Certifying the spin gap of a seven-site cluster with 14 bonds in the attractive Hubbard model

The seven sites have one orbital each, and the 14 bonds are 1–2–…–7, 1–3, 1–4, 1–5, 1–6, 1–7, 3–6, 3–7 and 5–7. The Hamiltonian is H = −t Σ hᵢⱼ + U Σ nᵢ↑nᵢ↓, where hᵢⱼ = Σσ (c†ᵢσ cⱼσ + h.c.) hops along a bond. Here t = −1 and U = −4, so energies are in units of |t|.

For four electrons in this finite lattice model, E(S) is the lowest energy with total spin S. Which spin lies lowest, and by how much?

Bounds are rounded outwards (lower ones down, upper ones up). Gaps and percentages come from the rounded numbers.

The one-electron levels are −2.381, −1.478, −1, −0.515, 0.330, 0.784 and 4.261, so four free electrons close a shell below a gap of 0.478. Site by site, the frontier orbitals are (0.76, −0.35, −0.25, −0.02, −0.48, −0.01, −0.01) at −1.478 and (0, 0, 0, 0, 0, 0.71, −0.71) at −1. Lieb's theorem for attraction gives a singlet ground state, but not the size of the gap.

S | multiplets | free electrons | E(S) ≤ (numerical eigenvector)
0 | 196 | −7.72 | −12.185
1 | 210 | −7.24 | −9.662
2 | 35 | −5.37 | −5.374

The trial states suggest Δ = E(1) − E(0) ≈ 2.523, but a positive lower bound on Δ needs a lower bound on E(1) above −12.185. We minimize ⟨H⟩ over moments for which ⟨A†B⟩ is a positive semidefinite matrix, and verify the dual solution in interval arithmetic. The sector enters as ⟨A†Z⟩ = 0 for Z = Σnᵢ − 4 and the total Sᶻ − S and S⁺, which annihilate a multiplet's top state. Operators that lead to an impossible sector are set to annihilate the state. Moments are averaged over the symmetry (6↔7). Rung 0 draws A and B from 1, cᵢσ, nᵢ, nᵢ↑nᵢ↓, cᵢ↑cᵢ↓ and the spins Sᵢ, and each later rung adds a family, all together with adjoints, spin-rotated images and i ↔ j.

rung | added | moments | seconds | E(0) ≥ | E(1) ≥ | Δ ≥ | Δ ≤
0 | – | 123 and 223 | 0.08 | −15.720 | −11.242 | 0.943 | 6.058
1 | nᵢ↓cᵢ↑ on the 7 sites | 170 and 317 | 0.1 | −12.646 | −10.195 | 1.990 | 2.984
2 | c†ⱼ↓cᵢ↑cᵢ↓ on the 14 bonds | 521 and 1016 | 1.2 | −12.527 | −10.022 | 2.163 | 2.865
3 | nᵢcⱼ↑ on the 14 bonds | 976 and 1911 | 5.4 | −12.234 | −9.749 | 2.436 | 2.572
4 | c†ᵢσ cⱼσ′ and cᵢσ cⱼσ′ on the 14 bonds | 1168 and 2494 | 10 | −12.231 | −9.709 | 2.476 | 2.569
5 | c†ₖ↓cᵢ↑cᵢ↓ on the 7 pairs i, k two bonds apart | 1424 and 3022 | 14 | −12.219 | −9.692 | 2.493 | 2.557
6 | nᵢcₖ↑ on the 7 pairs i, k two bonds apart | 1520 and 3238 | 35 | −12.209 | −9.677 | 2.508 | 2.547

Rung 0 is the first to prove Δ > 0, and the last bracket is 1.5% as wide as the expected gap. For the other spins, a certified diagonalization gives E(2) ≥ −5.375. So the ground state is a singlet, and these bounds put every other spin at least 2.508 higher. Here the sectors are small enough for verified Cholesky factorizations of H − E. With the numerical eigenvectors they give −12.1853 ≤ E(0) ≤ −12.1852 and −9.6629 ≤ E(1) ≤ −9.6628, so 2.5223 ≤ Δ ≤ 2.5225. The differences of each rung's two lower bounds, 2.451, 2.505, 2.485, 2.522, 2.527 and 2.532 from rung 1 on, are only estimates. At rung 3, a rotation-invariant mixture with only ⟨S²⟩ ≥ 2 has 976 moments and gives E(1) ≥ −12.234, a loss of 2.485. Keeping Sᶻ = 1 but dropping the condition on S⁺ gives −9.749, with no loss at these digits.

Some uncertified moments at rung 6, beside the symmetry-averaged trial states', are:

moment | S = 0, optimum | S = 0, trial | S = 1, optimum | S = 1, trial
⟨Sᶻ₁⟩ | 0.000 | 0.000 | 0.219 | 0.216
⟨Sᶻ₂⟩ | 0.000 | 0.000 | 0.072 | 0.068
⟨Sᶻ₃⟩ | 0.000 | 0.000 | 0.118 | 0.118
⟨Sᶻ₄⟩ | 0.000 | 0.000 | 0.074 | 0.072
⟨Sᶻ₅⟩ | 0.000 | 0.000 | 0.126 | 0.125
⟨Sᶻ₆⟩ | 0.000 | 0.000 | 0.196 | 0.201
⟨h₁₂⟩ | −0.778 | −0.779 | −0.778 | −0.780
⟨h₁₃⟩ | −0.451 | −0.464 | 0.096 | 0.109
⟨h₁₄⟩ | −0.579 | −0.587 | −0.559 | −0.567
⟨h₁₅⟩ | −0.640 | −0.634 | −0.301 | −0.292
⟨h₁₆⟩ | −0.425 | −0.431 | −0.519 | −0.538
⟨h₂₃⟩ | −0.375 | −0.367 | −0.344 | −0.329
⟨h₃₄⟩ | −0.766 | −0.775 | −0.687 | −0.691
⟨h₃₆⟩ | −0.525 | −0.528 | −0.561 | −0.563
electrons per orbital at −2.381 | 1.686 | 1.693 | 1.714 | 1.718
electrons per orbital at −1.478 | 1.684 | 1.701 | 1.035 | 1.034
electrons per orbital at −1.000 | 0.131 | 0.114 | 0.981 | 1.000
electrons per orbital at −0.515 | 0.300 | 0.293 | 0.105 | 0.084

For other values of U the first rungs give these lower bounds on Δ.

U | E(0) ≤ | E(1) ≤ | difference | rung 1 | rung 2 | rung 3 | rung 4
−8 | −18.650 | −13.162 | 5.488 | 4.669 | 4.916 | 5.314 | 5.367
−2 | −9.628 | −8.235 | 1.393 | 1.164 | 1.262 | 1.375 | 1.385
1 | −7.037 | −6.913 | 0.124 | 0.079 | 0.104 | 0.121 | 0.122
2 | −6.666 | −6.673 | −0.007 | −0.132 | −0.076 | −0.018 | −0.012
4 | −6.335 | −6.362 | −0.027 | −0.304 | −0.217 | −0.082 | −0.052
8 | −5.995 | −6.064 | −0.069 | −0.528 | −0.448 | −0.231 | −0.145
16 | −5.735 | −5.850 | −0.115 | −0.718 | −0.665 | −0.378 | −0.255